# Second-order perturbation theory made rigorous with dressed annihilators: one empty orbital and three lone pairs of difluorosilylene

Difluorosilylene (F₂Si, SMILES F[Si]F, with its heavy atoms numbered from the left). It lies in the yz plane. We keep 6 electrons in 4 localized RHF/6-31G* orbitals, and freeze the other 26. Filled in the mean field: 1 = p(F1), 2 = px(F1), 3 = s(Si). Empty: 4 = px(Si).

H = Σ h_pq E_pq + ½ Σ (pq|rs) (E_pq E_rs − δ_qr E_ps), where E_pq = a†_p↑ a_q↑ + a†_p↓ a_q↓. It is defined by these rounded integrals, in millihartree, with h_pq = h_qp and (pq|rs) = (qp|rs) = (rs|pq). Any others are zero.
h11 = −3505, h22 = −3478, h33 = −1919, h44 = −1756, h13 = 36, h24 = 302
(11|11) = 866, (11|22) = 768, (11|33) = 247, (11|44) = 295, (22|22) = 835, (22|33) = 250, (22|44) = 307, (33|33) = 453, (33|44) = 366, (44|44) = 371
(12|12) = 41, (13|13) = 2, (14|14) = 3, (23|23) = 3, (24|24) = 35, (34|34) = 74
(11|13) = −5, (11|24) = −110, (22|13) = −4, (22|24) = −122, (33|13) = 1, (33|24) = 21, (44|13) = 1, (44|24) = 13
(12|14) = −9, (14|34) = 3, (23|34) = 12

Proved bounds are rounded outwards, and the gaps between them come from the printed numbers. Means, estimates and other approximate numbers below are rounded one at a time, so a list of them can miss its exact total in the last digit, and one that shows as zero may just be small.

The aim is to bound the lowest energy E of 6 electrons from below. The plan, which follows Hastings, is to square operators that annihilate the ground state to first order in the repulsion. Write E12 for E_pq with p = 1 and q = 2, n1 = E11, T12 = E12 + E21, a1 = a_1↑ and |A|² = A†A.

## Normal order about the mean field

The mean-field determinant Φ = |2220⟩ has the energy −10682, which is worked out below. Let i and j run over its filled orbitals and a and b over its empty ones, and count holes and excited electrons by x1 = 2 − n1, x2 = 2 − n2, x3 = 2 − n3 and x4 = n4. Then
H = −10682 + F + V + V† + W,
where V = ½ Σ (ia|jb) E_ai E_bj excites two electrons:
V = 1.5 E41² + 3 E41E43 + 17.5 E42² + 37 E43²
W is the rest of the repulsion, written with operators X_pq (p ≤ q) that give zero on Φ: the de-excitations E_ia, the T_ij and T_ab, and δn_p, which is n_p less its value in Φ. It is Σ (pq|rs) X_pq† X_rs, with a factor ½ on each term in which neither X is a de-excitation. That leaves a one-electron operator F. It is the Fock operator, measured from Φ,
652 x1 + 651 x2 + 477 x3 + 68 x4 + 24 T13 − T24
less the self-repulsion that W gives to a single hole or excited electron, which is ½ Σ_k (ik|kj) or ½ Σ_c (ac|cb), summed over the orbitals on its own side:
F = 197.5 x1 + 211.5 x2 + 248 x3 − 117.5 x4 + 22 T13 − T24

## A trial state

H is small enough to diagonalize numerically, so we use the ground state and its energy to choose a short trial state, allowing up to seven configurations and 26 determinants in all. For an upper bound, mix these configurations, where |2220⟩ means a†_1↑ a†_1↓ a†_2↑ a†_2↓ a†_3↑ a†_3↓ acting on the vacuum, and so on:
φ1 = |2220⟩
φ2 = |2202⟩
φ3 = |2022⟩
The determinant |2220⟩ has the energy −2·3505 − 2·3478 − 2·1919 + 866 + 835 + 453 + 4·768 + 4·247 + 4·250 − 2·41 − 2·2 − 2·3 = −10682. By the Slater–Condon rules, the lower triangle of ⟨φi|H + 10682|φj⟩ is
φ1: 0
φ2: 74, 598
φ3: 35, 3, 1486
Take ψ = 50 φ1 − 6 φ2 − φ3. Then ⟨ψ|H + 10682|ψ⟩ = −24850 and ⟨ψ|ψ⟩ = 2537, so E ≤ −10682 − 24850/2537 ≤ −10691.7.

For comparison, second-order perturbation theory lowers the energy by Σ (ia|jb)(2 (ia|jb) − (ib|ja))/(ε_a + ε_b − ε_i − ε_j). With the diagonal of the Fock matrix as ε, and one term for each set of orbitals, that is 9/1440 + 18/1265 + 1225/1438 + 5476/1090 ≈ 5.9. It is an estimate, and not a bound in either direction.

## Dropping the rest of the repulsion

W gives zero on Φ, so dropping it costs nothing at first order. But it has to be nonnegative, and the factor ½, or the rounding of the integrals, can spoil that. Here T12² has the coefficient 20.5, |E14|² has 3 and each of their cross terms −9, whose square is more than the product. Add a little of some |X|², and pay for that out of F, using |E_ia|² ≤ x_i + x_a, δn_p² ≤ 2 x_p, and T_pq² ≤ 2 x_p + 2 x_q for two filled or two empty orbitals. Where W has some to spare, it can give to F instead, because an integer q has q² ≥ ±q. We tune these amounts numerically for the best bound, together with the weights of the squares in the next section.

Since the δn add up to zero, δn4 can be eliminated, and an exact Cholesky factorization of the coefficients then shows that
W + T13² + 2|E14|² + T23² + 42|E24|² − 75 δn1² − 4 δn2² − 31 δn3² − 39(δn3 + δn4)² ≥ 0.
Use (δn3 + δn4)² ≥ −x3 + x4. The terms after W are at most −71 x1 + 40 x2 + 12 x3 + 5 x4, which comes out of F.

## Dressing the annihilators

To first order the ground state is (1 − ½ Σ t_iajb E_ai E_bj) Φ, for some amplitudes t. To that order it is annihilated by a_a + θ_a and by a_i† + θ_i, where
θ_a = Σ t_iajb a_i E_bj (summed over i, j, b) and θ_i = −Σ t_iajb a_a† E_bj (summed over a, j, b).
Square each of these with a weight w_p, and add its partner w_p |θ_p†|², and the same for spin down. The squares contain w_p x_p, which comes out of F. Their cross terms add up to exactly V + V† if
t_iajb = (ia|jb)/(w_i + w_a + w_j + w_b).
What remains is the anticommutator w_p (θ†θ + θθ†), in which the partner has cancelled the terms with six fermion operators. To bound it, expand θ = Σ c_m m, where each m is a different product of three operators that create holes or excited electrons. Each m†m + mm† is at most 1. If m and m′ have no factor in common, m† anticommutes with m′. If they share one or two factors, their cross terms are at most ½ |c c′| or |c c′| times the number of holes and excited electrons in the spin orbitals that they don't share.

The constants add up to the second-order formula with w_a in place of ε_a and −w_i in place of ε_i, so the weights should be as large as F allows. Its coefficients of x, after paying for W, are (268.5, 171.5, 236, −122.5). There are as many holes as excited electrons, so a chemical potential can move any amount from one side to the other. Only the sums w_i + w_a matter, and the tightest limit is about w2 + w4 ≤ 49. It can be worth exceeding a limit, but then the leftover one-electron operator goes negative, and that is paid for below. To avoid that, some must also be kept back for the cross terms, and a term b T_pq between two filled or two empty orbitals needs the amounts kept back from them to have a product of about b² or more. We alternate between tuning and adjusting what is kept back for the cross terms, and stop after three adjustments. Tuning the weights numerically, together with the changes to W, gives
w1 = 12, w2 = 32, w3 = 93, w4 = 12
The second-order formula then gives 9/48 + 18/129 + 1225/88 + 5476/210 ≈ 40.3.
That is about 4.2 times what the trial state gains, and the largest amplitude is about 0.40. These weights are too small for this construction to do well alone.

## Dressing the de-excitations too

The squares would vanish on the ground state, to first order, if their amplitudes were right. But moving the pair from 3 to 4 has t ≈ 0.35, against 0.12 in ψ, because its denominator is too small. The dropped W contains (ia|ia) |E_ia|², which repels the state in which both electrons have moved from i to a. So keep a part k |E_ia|² back from W, and dress it as well. Between the occupations (2, 0) and (0, 2) of i and a, |E_ia|² + t (E_ai² + E_ia²) + 2t² is at least the square 2 (t, 1)ᵀ(t, 1), and elsewhere it is nonnegative. That adds 2k to the denominator D = 2 w_i + 2 w_a of this one amplitude. If all of K = (ia|ia) could be kept, the gain would be K²/D − K²/(D + 2K).

| i → a | K | D | estimated gain |
| --- | --- | --- | --- |
| 1 → 4 | 3 | 48 | 0.0 |
| 2 → 4 | 35 | 88 | 6.2 |
| 3 → 4 | 74 | 210 | 10.8 |

But the more is kept, the more it costs to keep the rest of W nonnegative. In this step we consider only the de-excitations whose estimated gains are over 8% of the largest, and at most the first four of those. Try it for 2 → 4 and 3 → 4. Tuning everything again keeps little or nothing for 2 → 4, so leave that one out and tune once more. That gives k = 39 for 3 → 4.

Since the δn add up to zero, δn4 can be eliminated, and an exact Cholesky factorization of the coefficients then shows that
W − 39|E34|² + 2 T13² + 3|E14|² + 4 T23² + 47|E24|² − 74 δn1² − 5 δn2² − 27 δn3² − 54(δn3 + δn4)² ≥ 0.
Use (δn3 + δn4)² ≥ −x3 + x4. Apart from those kept back, the terms after W are at most −67 x1 + 50 x2 + 39 x3 − 4 x4, which comes out of F.

The weights from the same tuning are
w1 = 16, w2 = 27, w3 = 71, w4 = 16
for which the second-order formula gives 9/64 + 18/119 + 1225/86 + 5476/252 ≈ 36.3.
With Σ for the sum over the two spins, and rounding up,
θ1 = −(3/64) a4†E41 − (3/119) a4†E43
16 Σ (θ1†θ1 + θ1θ1†) ≤ 0.1 + 0.1 x1 + 0.1 x3
θ2 = −(35/86) a4†E42
27 Σ (θ2†θ2 + θ2θ2†) ≤ 9
θ3 = −(3/119) a4†E41 − (74/252) a4†E43
71 Σ (θ3†θ3 + θ3θ3†) ≤ 12.4 + 0.6 x1 + 0.6 x3
θ4 = (3/64) a1E41 + (3/119) a1E43 + (35/86) a2E42 + (3/119) a3E41 + (74/252) a3E43
16 Σ (θ4†θ4 + θ4θ4†) ≤ 8.2 + x1 + 2.6 x2 + 2.6 x3
39 (|E34|² + (74/252)(E43² + E34²)) ≥ −6.8

Subtracting all this leaves the one-electron operator
246.8 x1 + 131.9 x2 + 134.7 x3 − 129.5 x4 + 22 T13 − T24
It is zero in Φ. Filling the lowest eigenvectors of its matrix, with their eigenvalues bounded in exact arithmetic, shows that it is never below −0.8. Hence
E ≥ −10682 − 0.1 − 9 − 12.4 − 8.2 − 6.8 − 0.8 = −10719.3

The lower bound is at most 27.6 below the upper bound. Evaluating each nonnegative part in ψ shows where that slack lies.

| part | slack |
| --- | --- |
| the squares of the dressed operators | 18.1 |
| their partners | 0.2 |
| the bounds on the anticommutators | 0.4 |
| the dressed E34 | 2.5 |
| the dropped W, and the bounds on the terms added to it | 5.2 |
| the leftover one-electron operator | 0.9 |
| rounding of the total and of the rows above | 0.3 |

## Result

So −10719.3 ≤ E ≤ −10691.7 is proved for this Hamiltonian. The window is 27.6 millihartree wide, against the 9.7 by which the upper bound lies below the mean-field determinant. Diagonalizing in floating point gives E ≈ −10691.9, which isn't part of the proof.

# The same method for 6 electrons in 5 orbitals of pyrrolidine with its N–H12 bond stretched to 1.15 Å

Pyrrolidine (C₄H₉N, SMILES C1CCNC1, with its heavy atoms numbered from the left), with its N–H12 bond stretched from 1.02 to 1.15 Å. Bond lengths in Å: C2–C3 1.54. We keep 6 electrons in 5 localized RHF/6-31G orbitals, and freeze the other 34. Filled in the mean field: 1 = σ(C2–C3), 2 = σ(N–H12), 3 = sp(N). Empty: 4 = σ*(N–H12), 5 = σ*(C2–C3).

H = Σ h_pq E_pq + ½ Σ (pq|rs) (E_pq E_rs − δ_qr E_ps), where E_pq = a†_p↑ a_q↑ + a†_p↓ a_q↓. It is defined by these rounded integrals, in millihartree, with h_pq = h_qp and (pq|rs) = (qp|rs) = (rs|pq). Any others are zero.
h11 = −2366, h22 = −2850, h33 = −2668, h44 = −2054, h55 = −1480, h12 = −7, h13 = 71, h14 = −3, h15 = 133, h23 = −139, h24 = −363, h25 = −7, h34 = −44, h35 = 63, h45 = 4
(11|11) = 679, (11|22) = 246, (11|33) = 249, (11|44) = 237, (11|55) = 616, (22|22) = 690, (22|33) = 502, (22|44) = 641, (22|55) = 249, (33|33) = 733, (33|44) = 495, (33|55) = 260, (44|44) = 645, (44|55) = 240, (55|55) = 607
(13|13) = 2, (15|15) = 152, (23|23) = 34, (24|24) = 177, (25|25) = 1, (34|34) = 31, (35|35) = 9, (45|45) = 1
(11|12) = −4, (11|14) = −2, (11|15) = −2, (11|23) = −12, (11|24) = 27, (11|34) = −7, (11|35) = 29, (11|45) = 3, (22|13) = −5, (22|14) = 1, (22|15) = −29, (22|23) = 24, (22|24) = 41, (22|25) = 6, (22|34) = 31, (22|35) = −30, (22|45) = 1, (33|12) = 2, (33|13) = −4, (33|14) = 2, (33|15) = −37, (33|23) = 34, (33|24) = 147, (33|25) = −2, (33|34) = 7, (33|35) = −52, (33|45) = −2, (44|13) = −5, (44|14) = 1, (44|15) = −27, (44|23) = 17, (44|24) = 17, (44|25) = 5, (44|34) = 25, (44|35) = −30, (55|12) = −3, (55|14) = −1, (55|15) = −3, (55|23) = −10, (55|24) = 31, (55|25) = −1, (55|34) = −7, (55|35) = 27, (55|45) = 3
(12|15) = −1, (13|15) = 13, (13|23) = 2, (13|24) = −1, (13|34) = 1, (14|15) = 1, (15|24) = −10, (15|25) = −1, (15|34) = 2, (15|35) = 4, (23|24) = 12, (23|25) = −4, (23|34) = 27, (23|35) = −6, (23|45) = −3, (24|34) = −4, (24|35) = −14, (24|45) = 2, (25|34) = −3, (25|45) = 1, (34|35) = −3, (34|45) = −3

The aim is to bound the lowest energy E of 6 electrons from below.

## Normal order about the mean field

The mean-field determinant Φ = |22200⟩ has the energy −9750, which is worked out below. Let i and j run over its filled orbitals and a and b over its empty ones, and count holes and excited electrons by x1 = 2 − n1, x2 = 2 − n2, x3 = 2 − n3, x4 = n4 and x5 = n5. Then
H = −9750 + F + V + V† + W,
where V = ½ Σ (ia|jb) E_ai E_bj excites two electrons:
V = E41E51 + 76 E51² − 10 E51E42 − E51E52 + 2 E51E43 + 4 E51E53 + 88.5 E42² − 4 E42E43 − 14 E42E53 + 0.5 E52² − 3 E52E43 + 15.5 E43² − 3 E43E53 + 4.5 E53²
W is the rest of the repulsion, written with operators X_pq (p ≤ q) that give zero on Φ: the de-excitations E_ia, the T_ij and T_ab, and δn_p, which is n_p less its value in Φ. That leaves a one-electron operator F. It is the Fock operator, measured from Φ,
699 x1 + 698 x2 + 469 x3 + 484 x4 + 608 x5 − 9 T12 + 57 T13 − T15 − 105 T23 − T24 + 2 T25 − T34 + 10 T45
less the self-repulsion that W gives to a single hole or excited electron, which is ½ Σ_k (ik|kj) or ½ Σ_c (ac|cb), summed over the orbitals on its own side:
F = 358.5 x1 + 336 x2 + 84.5 x3 + 161 x4 + 304 x5 − 10 T12 + 55 T13 − T15 − 76 T23 − T24 + 2 T25 − T34 + 8.5 T45

## A trial state

H is small enough to diagonalize numerically, so we use the ground state and its energy to choose a short trial state, allowing up to seven configurations and 26 determinants in all. For an upper bound, mix these configurations, where |2↑↓20⟩ means a†_1↑ a†_1↓ a†_2↑ a†_3↓ a†_4↑ a†_4↓ acting on the vacuum, and so on:
φ1 = |22200⟩
φ2 = |20220⟩
φ3 = |02202⟩
φ4 = |22020⟩
φ5 = |2↑↓20⟩ − |2↓↑20⟩
φ6 = |00222⟩
φ7 = |2↑↑↓↓⟩ + |2↑↓↑↓⟩ − 2|2↑↓↓↑⟩ − 2|2↓↑↑↓⟩ + |2↓↑↓↑⟩ + |2↓↓↑↑⟩
The determinant |22200⟩ has the energy −2·2366 − 2·2850 − 2·2668 + 679 + 690 + 733 + 4·246 + 4·249 + 4·502 − 2·2 − 2·34 = −9750. By the Slater–Condon rules, the lower triangle of ⟨φi|H + 9750|φj⟩ is
φ1: 0
φ2: 177, 1489
φ3: 152, 0, 1740
φ4: 31, 34, 0, 1366
φ5: 8, −182, 0, −202, 2504
φ6: 0, 152, 177, 0, 0, 3229
φ7: 84, 66, 0, −18, 48, 0, 19830
Take ψ = 200 φ1 − 24 φ2 − 17 φ3 − 4 φ4 − 3 φ5 + 2 φ6 − φ7. Then ⟨ψ|H + 9750|ψ⟩ = −1435782 and ⟨ψ|ψ⟩ = 40915, so E ≤ −9750 − 1435782/40915 ≤ −9785.0.

For comparison, second-order perturbation theory lowers the energy by Σ (ia|jb)(2 (ia|jb) − (ib|ja))/(ε_a + ε_b − ε_i − ε_j). With the diagonal of the Fock matrix as ε, and one term for each set of orbitals, that is 2/2490 + 400/2489 + 16/2260 + 23104/2614 + 2/2613 + 32/2384 + 31329/2364 + 32/2135 + 652/2259 + 1/2612 + 961/1906 + 18/2030 + 81/2154 ≈ 23.1.

## Dropping the rest of the repulsion

W gives zero on Φ, so dropping it costs nothing at first order. But it has to be nonnegative, and the factor ½, or the rounding of the integrals, can spoil that. Here T23² has the coefficient 17, |E34|² has 31 and each of their cross terms 27, whose square is more than the product. Add a little of some |X|², and pay for that out of F, using |E_ia|² ≤ x_i + x_a, δn_p² ≤ 2 x_p, and T_pq² ≤ 2 x_p + 2 x_q for two filled or two empty orbitals. Where W has some to spare, it can give to F instead, because an integer q has q² ≥ ±q.

Since the δn add up to zero, δn5 can be eliminated, and an exact Cholesky factorization of the coefficients then shows that
W + T12² + 2 T13² + 2|E14|² + 6 T23² + 3|E25|² + 11|E34|² + 16|E35|² + 2 T45² − 14 δn1² − 14 δn2² − 8 δn5² − 44(δn2 + δn4)² ≥ 0.
Use (δn2 + δn4)² ≥ −x2 + x4. The terms after W are at most −6 x1 + 47 x2 + 43 x3 − 27 x4 + 15 x5, which comes out of F.

## Dressing the annihilators

The constants add up to the second-order formula with w_a in place of ε_a and −w_i in place of ε_i, so the weights should be as large as F allows. Its coefficients of x, after paying for W, are (364.5, 289, 41.5, 188, 289). Only the sums w_i + w_a matter, and the tightest limit is about w3 + w4 ≤ 229.5. It can be worth exceeding a limit, but then the leftover one-electron operator goes negative, and that is paid for below. Tuning the weights numerically, together with the changes to W, gives
w1 = 406, w2 = 342, w3 = 41, w4 = 41, w5 = 119
The second-order formula then gives 2/972 + 400/908 + 16/607 + 23104/1050 + 2/986 + 32/685 + 31329/766 + 32/465 + 652/543 + 1/922 + 961/164 + 18/242 + 81/320 ≈ 70.9.
With Σ for the sum over the two spins, and rounding up,
θ1 = −(1/972) a4†E51 − (1/972) a5†E41 − (152/1050) a5†E51 + (10/908) a5†E42 + (1/986) a5†E52 − (2/607) a5†E43 − (4/685) a5†E53
406 Σ (θ1†θ1 + θ1θ1†) ≤ 17.3 + 1.3 x1 + 0.9 x2 + 0.7 x3 + 1.2 x4 + 1.1 x5
θ2 = (10/908) a4†E51 − (177/766) a4†E42 + (4/465) a4†E43 + (14/543) a4†E53 + (1/986) a5†E51 − (1/922) a5†E52 + (3/543) a5†E43
342 Σ (θ2†θ2 + θ2θ2†) ≤ 37.5 + 1.3 x1 + 3.7 x2 + 3.4 x3 + 3.3 x4 + 3.7 x5
θ3 = −(2/607) a4†E51 + (4/465) a4†E42 + (3/543) a4†E52 − (31/164) a4†E43 + (3/242) a4†E53 − (4/685) a5†E51 + (14/543) a5†E42 + (3/242) a5†E43 − (9/320) a5†E53
41 Σ (θ3†θ3 + θ3θ3†) ≤ 3.2 + 0.1 x1 + 0.4 x2 + 0.4 x3 + 0.8 x4 + 0.8 x5
θ4 = (1/972) a1E51 − (10/908) a2E51 + (177/766) a2E42 − (4/465) a2E43 − (14/543) a2E53 + (2/607) a3E51 − (4/465) a3E42 − (3/543) a3E52 + (31/164) a3E43 − (3/242) a3E53
41 Σ (θ4†θ4 + θ4θ4†) ≤ 7.5 + 0.2 x1 + 2.7 x2 + 2.7 x3 + 0.7 x4 + 0.8 x5
θ5 = (1/972) a1E41 + (152/1050) a1E51 − (10/908) a1E42 − (1/986) a1E52 + (2/607) a1E43 + (4/685) a1E53 − (1/986) a2E51 + (1/922) a2E52 − (3/543) a2E43 + (4/685) a3E51 − (14/543) a3E42 − (3/242) a3E43 + (9/320) a3E53
119 Σ (θ5†θ5 + θ5θ5†) ≤ 5.6 + 1.2 x1 + 0.6 x2 + 1.2 x3 + 0.7 x4 + 0.5 x5

Subtracting all this leaves the one-electron operator
−45.6 x1 − 61.3 x2 − 7.9 x3 + 140.3 x4 + 163.1 x5 − 10 T12 + 55 T13 − T15 − 76 T23 − T24 + 2 T25 − T34 + 8.5 T45
It is zero in Φ. Filling the lowest eigenvectors of its matrix, with their eigenvalues bounded in exact arithmetic, shows that it is never below −0.6. Hence
E ≥ −9750 − 17.3 − 37.5 − 3.2 − 7.5 − 5.6 − 0.6 = −9821.7

The lower bound is at most 36.7 below the upper bound.

| part | slack |
| --- | --- |
| the squares of the dressed operators | 19.1 |
| their partners | 0.8 |
| the bounds on the anticommutators | 1.0 |
| the dropped W, and the bounds on the terms added to it | 11.6 |
| the leftover one-electron operator | 4.2 |

## Dressing the de-excitations too

The squares would vanish on the ground state, to first order, if their amplitudes were right. But moving the pair from 2 to 4 has t ≈ 0.23, against 0.12 in ψ, because its denominator is too small. So keep a part k |E_ia|² back from W, and dress it as well.

| i → a | K | D | estimated gain |
| --- | --- | --- | --- |
| 1 → 5 | 152 | 1050 | 4.9 |
| 2 → 4 | 177 | 766 | 12.9 |
| 2 → 5 | 1 | 922 | 0.0 |
| 3 → 4 | 31 | 164 | 1.6 |
| 3 → 5 | 9 | 320 | 0.0 |

Try it for 1 → 5, 2 → 4 and 3 → 4. Tuning everything again keeps little or nothing for 3 → 4, so leave that one out and tune once more. That gives k = 102 for 1 → 5 and k = 23 for 2 → 4.

Since the δn add up to zero, δn5 can be eliminated, and an exact Cholesky factorization of the coefficients then shows that
W − 102|E15|² − 23|E24|² + T12² + 5 T13² + 2|E14|² + 7 T23² + 4|E25|² + 8|E34|² + 19|E35|² + 2 T45² − 15 δn1² − 8 δn2² − 7 δn5² − 31(δn2 + δn4)² ≥ 0.
Use (δn2 + δn4)² ≥ −x2 + x4. Apart from those kept back, the terms after W are at most −x1 + 43 x2 + 51 x3 − 17 x4 + 20 x5, which comes out of F.

The weights from the same tuning are
w1 = 378, w2 = 334, w3 = 39, w4 = 39, w5 = 118
for which the second-order formula gives 2/913 + 400/869 + 16/574 + 23104/1196 + 2/948 + 32/653 + 31329/792 + 32/451 + 652/530 + 1/904 + 961/156 + 18/235 + 81/314 ≈ 67.2.
With the new denominators in the θ,
378 Σ (θ1†θ1 + θ1θ1†) ≤ 12.5 + 1.1 x1 + 0.8 x2 + 0.6 x3 + x4 + 0.9 x5
334 Σ (θ2†θ2 + θ2θ2†) ≤ 34.4 + 1.3 x1 + 3.6 x2 + 3.3 x3 + 3.3 x4 + 3.6 x5
39 Σ (θ3†θ3 + θ3θ3†) ≤ 3.3 + 0.1 x1 + 0.4 x2 + 0.4 x3 + 0.8 x4 + 0.8 x5
39 Σ (θ4†θ4 + θ4θ4†) ≤ 7.2 + 0.2 x1 + 2.7 x2 + 2.7 x3 + 0.7 x4 + 0.8 x5
118 Σ (θ5†θ5 + θ5θ5†) ≤ 4.5 + 1.2 x1 + 0.6 x2 + 1.1 x3 + 0.7 x4 + 0.5 x5
102 (|E15|² + (152/1196)(E51² + E15²)) ≥ −3.3
23 (|E24|² + (177/792)(E42² + E24²)) ≥ −2.3

Subtracting all this leaves the one-electron operator
−22.4 x1 − 49.1 x2 − 13.6 x3 + 132.5 x4 + 159.4 x5 − 10 T12 + 55 T13 − T15 − 76 T23 − T24 + 2 T25 − T34 + 8.5 T45
It is zero in Φ. Filling the lowest eigenvectors of its matrix, with their eigenvalues bounded in exact arithmetic, shows that it is never below −0.4. Hence
E ≥ −9750 − 12.5 − 34.4 − 3.3 − 7.2 − 4.5 − 3.3 − 2.3 − 0.4 = −9817.9

The lower bound is at most 32.9 below the upper bound.

| part | slack |
| --- | --- |
| the squares of the dressed operators | 16.0 |
| their partners | 0.7 |
| the bounds on the anticommutators | 1.0 |
| the dressed E15 | 0.4 |
| the dressed E24 | 0.5 |
| the dropped W, and the bounds on the terms added to it | 9.8 |
| the leftover one-electron operator | 4.4 |
| rounding of the total and of the rows above | 0.1 |

## Result

So −9817.9 ≤ E ≤ −9785.0 is proved for this Hamiltonian. The window is 32.9 millihartree wide, against the 35 by which the upper bound lies below the mean-field determinant. Diagonalizing in floating point gives E ≈ −9785.5, which isn't part of the proof.